Young-diagram inequalities for the SU(3) ladder with alternating rungs

For each n ∈ ℤ, the sites aₙ, bₙ, cₙ and dₙ have three states (colours), P swaps two sites, and

H = Σₙ [4 [P(aₙ, cₙ) + P(bₙ, dₙ) + P(cₙ, aₙ₊₁) + P(dₙ, bₙ₊₁)] + 3 P(aₙ, bₙ) + 2 P(cₙ, dₙ)].

Bound the ground-state energy per cell, e, in exact rationals.

Bounds and percentage ranges are rounded outwards (lower ends down, upper ends up), but values after ≈ are rounded to the nearest. The gap and percentages come from the printed bounds.

Averaged over n, let x = ⟨P(aₙ, cₙ) + P(bₙ, dₙ) + P(cₙ, aₙ₊₁) + P(dₙ, bₙ₊₁)⟩/4, y = ⟨P(aₙ, bₙ)⟩ and z = ⟨P(cₙ, dₙ)⟩, so that e = 16x + 3y + 2z. A block here is two groups of sites, with one coupling inside each and one between them. The sum P(A) of all swaps in a group equals Σ(column − row) over the boxes of its Young diagram, which has at most three rows and is written by row lengths. The swaps across are P(A; B) = P(A ∪ B) − P(A) − P(B), and α⊗β → γ gives the diagrams of A, B and A ∪ B. A block's lowest level, averaged over its images under the lattice's symmetries, is a linear inequality on the means, and a linear program combines these.

Single bonds give x ≥ −1, y ≥ −1 and z ≥ −1, so e ≥ −16 − 3 − 2 = −21. Such blocks of three gain nothing in x, y and z alone.

Blocks of four sites:
- P(c₁, b₂, c₂; a₂) is least for [21]⊗[1] → [211], at −2 − 0 = −2, so 2x + y ≥ −2 (the last optimum had −3).
- P(a₁, d₁; b₁, c₁) is least for [11]⊗[2] → [211], at −2 + 1 − 1 = −2, tied with [2]⊗[11] → [211] and [2]⊗[2] → [22], so 2x + y + z ≥ −2 (was −4).
Then e = 10x + (2x + y) + 2(2x + y + z) ≥ −10 − 2 − 4 = −16. An optimal point is x = −1, y = 0, z = 0. Such blocks of five or six gain nothing in x, y and z alone.

Bring in the uncoupled p = ⟨P(aₙ, aₙ₊₁) + P(bₙ, bₙ₊₁)⟩/2, which must cancel in the end:
- P(a₁, c₁, b₂, c₂; a₂) is least for [22]⊗[1] → [221], at −2 − 0 = −2, tied with [31]⊗[1] → [311], so 2x + y + p ≥ −2.
- P(a₁, c₁, c₂; a₂) is least for [21]⊗[1] → [211], at −2 − 0 = −2, so 2x + p ≥ −2.
- 2P(a₁, a₂; c₁) − P(a₁, a₂) is least for [11]⊗[1] → [111], at 2(−3 + 1) − (−1) = −3, tied with [2]⊗[1] → [21], so 4x − p ≥ −3.
Then e = 2(2x + y + z) + (2x + y + p) + (2x + p) + 2(4x − p) ≥ −4 − 2 − 2 − 6 = −14. An optimal point is x = −5/6, y = 0, z = −1/3, p = −1/3.

All two-group blocks of up to six among seven consecutive sites (ordered a₁, b₁, c₁, d₁, a₂, …), with 10 unknowns, give e ≥ −273/20 = −13.65 from 9 inequalities, a separate certificate that is not printed. The uncoupled p was picked with hindsight, by trying subsets of the means in this program's certificate.

From above, take products of antisymmetrized blocks. A swap is −1 inside one, and between blocks its mean is the chance of equal colours. Periods of 1, 2 and 3 cells were searched.
- Single sites, repeated every cell: give colour 1 to a₁, d₁ and colour 2 to b₁, c₁. Then x = 0, y = 0 and z = 0, so e ≤ 0.
- Pairs, repeated every two cells: antisymmetrize a₁c₁ in colours {1, 2}, b₁d₁ in colours {1, 3}, a₂c₂ in colours {1, 3} and b₂d₂ in colours {1, 2}. Then x = (−4×1 + 4×1/4)/8 = −3/8, y = 1/4 and z = 1/4, so e ≤ −19/4 = −4.75.
- Up to three sites, repeated every three cells: antisymmetrize a₁c₁a₂ in a singlet, b₁d₁b₂ in a singlet, c₂a₃c₃ in a singlet and d₂b₃d₃ in a singlet. Then x = (−8×1 + 4×1/3)/12 = −5/9, y = 1/3 and z = 1/3, so e ≤ −65/9 ≈ −7.2222.

Numerically, weighted clusters of 9 sites certify e ≥ −11.951 (0.4 s for the best cluster tried), and a matrix-product state of bond dimension 32 certifies e ≤ −10.316 (5 s). The gap between the rational bounds −273/20 (from all two-group blocks) and −65/9 is 6.43, about 37% of the best upper bound's depth below the infinite-temperature energy of 7. By the numerical bounds, the rational lower bound's own error is 26 to 52% of that gap.

The matrix-product state has x = −0.637, y = −0.093, z = 0.078 and p = 0.102 (uncertified). Its excess over −14, which includes its own error, is the sum of each inequality's slack times its multiplier:

inequality | slack | multiplier | product
2x + y + z ≥ −2 | 0.711 | 2 | 1.422
2x + y + p ≥ −2 | 0.735 | 1 | 0.735
2x + p ≥ −2 | 0.828 | 1 | 0.828
4x − p ≥ −3 | 0.350 | 2 | 0.700

These products, from the rounded means, add up to 3.685.

With coupling J on the z bonds, e = 16x + 3y + Jz. Keep to coupled pairs. Other blocks then matter too:
- P(a₁, d₁, a₂; c₁) is least for [21]⊗[1] → [211], at −2 − 0 = −2, so 2x + z ≥ −2.

J | optimal x, y, z | e ≥
0 to 8 | −1, 0, 0 | −16
8 to 16 | −1/2, 0, −1 | −8 − J